Three-photon Rabi model with a Kerr term: can a converged truncation be trusted?

A doublet (σz = ±1, σ₊ = σ₋† = |↑⟩⟨↓|) couples to an untruncated oscillator a. In units of a's quantum,
H = a†a + 0.5σz + 0.008a†²a² + 0.08(a³ + a†³)(σ₊ + σ₋).
Among the states that H connects to |2,↓⟩ (two quanta), the lowest level seems to settle when a few are kept. Is that plateau the sector's ground energy?

Bounds are rounded outwards (lower ones down, upper ones up). Gaps and percentages come from the printed numbers, and the percentage for the plateau is rounded up.

a³σ₊ annihilates |2,↓⟩, and a†³σ₊ and a†³σ₋ alternately generate |2,↓⟩, |5,↑⟩, |8,↓⟩, |11,↑⟩, |14,↓⟩, …. In this chain d(n) = ⟨n|H|n⟩ and β(n) = ⟨n−1|H|n⟩², counting sites from 0.
|6j+2,↓⟩: d(2j) = (6j+2) − 0.5 + 0.008(6j+2)(6j+1) = 0.288j² + 6.144j + 1.516, β(2j) = 0.0064(6j+2)(6j+1)(6j).
|6j+5,↑⟩: d(2j+1) = (6j+5) + 0.5 + 0.008(6j+5)(6j+4) = 0.288j² + 6.432j + 5.66, β(2j+1) = 0.0064(6j+5)(6j+4)(6j+3).
Thus d = 1.516, 5.66, 7.948, 12.38, 14.956, 19.676, 22.54, 27.548, … and β = 0, 0.384, 2.1504, 6.336, 13.9776, 26.112, 43.776, 68.0064, ….

Cut after sites 1, 2, 3, 4, 6 and 8, the chain gives the upper bounds 1.42532019, 1.41786144, 1.41707415, 1.41698268, 1.41696865 and 1.41696830.

Further along, a flat wave of alternating sign has about this energy:
n | (d(n) + d(n+1))/2 | β(n+1) | β(n+2) | mean d minus both √β
2 | 10.164 | 6.336 | 13.9776 | 3.91
4 | 17.316 | 26.112 | 43.776 | 5.59
10 | 42.228 | 251.328 | 323.9424 | 8.38
20 | 95.268 | 1677.312 | 1924.4544 | 10.4
40 | 244.548 | 12201.6 | 13108.8384 | 19.6
100 | 1037.988 | 179802.624 | 185178.4704 | 184
200 | 3512.388 | 1410228.864 | 1431346.7904 | 1128
400 | 12781.188 | 11170153.344 | 11253859.4304 | 6084

For any weight q > 0, a link can lower the energy by at most qψ(n)² + (β/q)ψ(n−1)², by a completed square. So H ≥ diag R, with R(n) = d(n) − q(n) − β(n+1)/q(n+1) and q(0) = 0. The weights q(2j) = 0.008(6j+2)(6j+1) and q(2j+1) = 0.008(6j+5)(6j+4) give, for n ≥ 1,
R(2j) = 0.288j² + 6.144j + 1.516 − 0.008(6j+2)(6j+1) − 0.8(6j+3) = 1.2j − 0.9,
R(2j+1) = 0.288j² + 6.432j + 5.66 − 0.008(6j+5)(6j+4) − 0.8(6j+6) = 1.2j + 0.7.
So the lowest energy is E ≥ R(0) = −0.884.

Now keep up to 9 sites exact. Beyond site 8, R(n) ≥ R(10) = 5.1 ≥ x = 1.41695, so there the pivots of H − x, eliminated inwards by p(n) = d(n) − x − β(n+1)/p(n+1), are at least q(n). From q(9) = 6.496, rounding down:
p(8): 29.28305 − 140.3136/6.496 → 7.68305
p(7): 26.13105 − 99.84/7.68305 → 13.13621
p(6): 21.12305 − 68.0064/13.13621 → 15.94603
p(5): 18.25905 − 43.776/15.94603 → 15.51378
p(4): 13.53905 − 26.112/15.51378 → 11.8559
p(3): 10.96305 − 13.9776/11.8559 → 9.78409
p(2): 6.53105 − 6.336/9.78409 → 5.88346
p(1): 4.24305 − 2.1504/5.88346 → 3.87755
p(0): 0.09905 − 0.384/3.87755 → 0.00001
All are positive, so E ≥ 1.41695. Each row below is a separate certificate, whose pivots keep more digits than the worked ones. With S = d(0) − E ≈ 0.0990:
last site kept | lower (pivots) | upper (chain cut there) | gap/S | time
1 | 0.30 (tail) | 1.43 | 11 | 4 ms
2 | 0.31 | 1.42 | 11 | 5 ms
3 | 1.395 | 1.418 | 0.23 | 5 ms
5 | 1.41686 | 1.41698 | 0.0012 | 5 ms
6 | 1.416949 | 1.416969 | 2.0e-4 | 6 ms
8 | 1.41696793 | 1.41696830 | 3.7e-6 | 6 ms
(tail): set by the least R further out.

So the plateau is the lowest level, to within 0.0004% of S. The last trial state peaks on site 0, |2,↓⟩, with ⟨a†a⟩ ≈ 2.08 and ⟨σz⟩ ≈ −0.950 (uncertified). The first bound is short by 2324% of S.